Testing the pair occupations of five fermion modes

Let pᵢ = ⟨nᵢ⟩ and pᵢⱼ = ⟨nᵢnⱼ⟩, in percent. Does any state, with any mixture of particle numbers, have these values?
  (a) p₁ = 80, p₂ = 70, p₃ = 45, p₄ = 60, p₅ = 50, p₁₂ = 65, p₁₃ = 25, p₁₄ = 45, p₁₅ = 35, p₂₃ = 35, p₂₄ = 40, p₂₅ = 30, p₃₄ = 25, p₃₅ = 25, p₄₅ = 30
  (b) p₁ = 50, p₂ = 40, p₃ = 45, p₄ = 60, p₅ = 35, p₁₂ = 15, p₁₃ = 25, p₁₄ = 25, p₁₅ = 0, p₂₃ = 25, p₂₄ = 30, p₂₅ = 25, p₃₄ = 20, p₃₅ = 15, p₄₅ = 15
  (c) p₁ = 64, p₂ = 64, p₃ = 48, p₄ = 60, p₅ = 78, p₁₂ = 38, p₁₃ = 12, p₁₄ = 50, p₁₅ = 52, p₂₃ = 26, p₂₄ = 24, p₂₅ = 54, p₃₄ = 22, p₃₅ = 26, p₄₅ = 48
  (d) p₁ = 35, p₂ = 30, p₃ = 35, p₄ = 40, p₅ = 40, p₁₂ = 5, p₁₃ = 5, p₁₄ = 15, p₁₅ = 10, p₂₃ = 5, p₂₄ = 0, p₂₅ = 5, p₃₄ = 10, p₃₅ = 10, p₄₅ = 10

(a) A two-body density matrix must obey the N-representability conditions D, G and Q. Their diagonal parts say that a pair's four outcomes have nonnegative probabilities, pᵢⱼ, pᵢ − pᵢⱼ, pⱼ − pᵢⱼ and 100 − pᵢ − pⱼ + pᵢⱼ:
modes | both | first only | second only | neither
1 2 | 65 | 15 | 5 | 15
1 3 | 25 | 55 | 20 | 0
1 4 | 45 | 35 | 15 | 5
1 5 | 35 | 45 | 15 | 5
2 3 | 35 | 35 | 10 | 20
2 4 | 40 | 30 | 20 | 10
2 5 | 30 | 40 | 20 | 10
3 4 | 25 | 20 | 35 | 20
3 5 | 25 | 20 | 25 | 30
4 5 | 30 | 30 | 20 | 20
For three modes, the unknown ⟨nᵢnⱼnₖ⟩ cancels between opposite outcomes. All three agree with probability 100 − pᵢ − pⱼ − pₖ + pᵢⱼ + pᵢₖ + pⱼₖ (the T1 condition), and i alone differs with pᵢ − pᵢⱼ − pᵢₖ + pⱼₖ (T2):
modes | agree | each alone differs
1 2 3 | 30 | 25, −5, 50
1 2 4 | 40 | 10, 10, 40
1 2 5 | 30 | 10, 10, 50
1 3 4 | 10 | 35, 40, 15
1 3 5 | 10 | 45, 30, 15
1 4 5 | 20 | 30, 20, 30
2 3 4 | 25 | 20, 25, 30
2 3 5 | 25 | 30, 15, 30
2 4 5 | 20 | 30, 20, 30
3 4 5 | 25 | 25, 30, 20

The negative entry for modes 1, 2 and 3 rules them out. In another form, X = n₁ − n₂ + n₃ is a whole number, so X(X − 1)/2 ≥ 0. As n² = n, its mean in percent would be
  p₂ − p₁₂ + p₁₃ − p₂₃ = 70 − 65 + 25 − 35 = −5,
so no state has these values.

(b) For pairs:
modes | both | first only | second only | neither
1 2 | 15 | 35 | 25 | 25
1 3 | 25 | 25 | 20 | 30
1 4 | 25 | 25 | 35 | 15
1 5 | 0 | 50 | 35 | 15
2 3 | 25 | 15 | 20 | 40
2 4 | 30 | 10 | 30 | 30
2 5 | 25 | 15 | 10 | 50
3 4 | 20 | 25 | 40 | 15
3 5 | 15 | 30 | 20 | 35
4 5 | 15 | 45 | 20 | 20
For triples:
modes | agree | each alone differs
1 2 3 | 30 | 35, 25, 10
1 2 4 | 20 | 40, 20, 20
1 2 5 | 15 | 60, 0, 25
1 3 4 | 15 | 20, 25, 40
1 3 5 | 10 | 40, 5, 45
1 4 5 | −5 | 40, 20, 45
2 3 4 | 30 | 5, 30, 35
2 3 5 | 45 | 5, 30, 20
2 4 5 | 35 | 0, 40, 25
3 4 5 | 10 | 25, 40, 25

The negative entry for modes 1, 4 and 5 rules them out. In another form, X = n₁ + n₄ + n₅ − 1 is a whole number, so X(X − 1)/2 ≥ 0. Its mean in percent would be
  100 − p₁ − p₄ − p₅ + p₁₄ + p₁₅ + p₄₅ = 100 − 50 − 60 − 35 + 25 + 15 = −5,
so no state has these values.

(c) For pairs:
modes | both | first only | second only | neither
1 2 | 38 | 26 | 26 | 10
1 3 | 12 | 52 | 36 | 0
1 4 | 50 | 14 | 10 | 26
1 5 | 52 | 12 | 26 | 10
2 3 | 26 | 38 | 22 | 14
2 4 | 24 | 40 | 36 | 0
2 5 | 54 | 10 | 24 | 12
3 4 | 22 | 26 | 38 | 14
3 5 | 26 | 22 | 52 | 0
4 5 | 48 | 12 | 30 | 10
For triples:
modes | agree | each alone differs
1 2 3 | 0 | 40, 12, 48
1 2 4 | 24 | 0, 52, 24
1 2 5 | 38 | 28, 24, 10
1 3 4 | 12 | 24, 64, 0
1 3 5 | 0 | 26, 62, 12
1 4 5 | 48 | 10, 14, 28
2 3 4 | 0 | 36, 24, 40
2 3 5 | 16 | 10, 50, 24
2 4 5 | 24 | 34, 42, 0
3 4 5 | 10 | 48, 16, 26

All pass, and a mixture of occupations has these values: 10% 00111, 10% 01100, 16% 01101, 14% 10011, 12% 10110, 14% 11001, 24% 11011.

(d) For pairs:
modes | both | first only | second only | neither
1 2 | 5 | 30 | 25 | 40
1 3 | 5 | 30 | 30 | 35
1 4 | 15 | 20 | 25 | 40
1 5 | 10 | 25 | 30 | 35
2 3 | 5 | 25 | 30 | 40
2 4 | 0 | 30 | 40 | 30
2 5 | 5 | 25 | 35 | 35
3 4 | 10 | 25 | 30 | 35
3 5 | 10 | 25 | 30 | 35
4 5 | 10 | 30 | 30 | 30
For triples:
modes | agree | each alone differs
1 2 3 | 15 | 30, 25, 30
1 2 4 | 15 | 15, 40, 30
1 2 5 | 15 | 25, 30, 30
1 3 4 | 20 | 25, 35, 20
1 3 5 | 15 | 30, 30, 25
1 4 5 | 20 | 20, 25, 35
2 3 4 | 10 | 35, 20, 35
2 3 5 | 15 | 30, 25, 30
2 4 5 | 5 | 35, 35, 25
3 4 5 | 15 | 25, 30, 30

All pass. But X = n₁ + n₂ + n₃ + n₄ + n₅ − 1 is a whole number, so X(X − 1)/2 ≥ 0. Its mean in percent would be
  100 − p₁ − p₂ − p₃ − p₄ − p₅ + p₁₂ + p₁₃ + p₁₄ + p₁₅ + p₂₃ + p₂₄ + p₂₅ + p₃₄ + p₃₅ + p₄₅ = 100 − 35 − 30 − 35 − 40 − 40 + 5 + 5 + 15 + 10 + 5 + 5 + 10 + 10 + 10 = −5,
so no state has these values.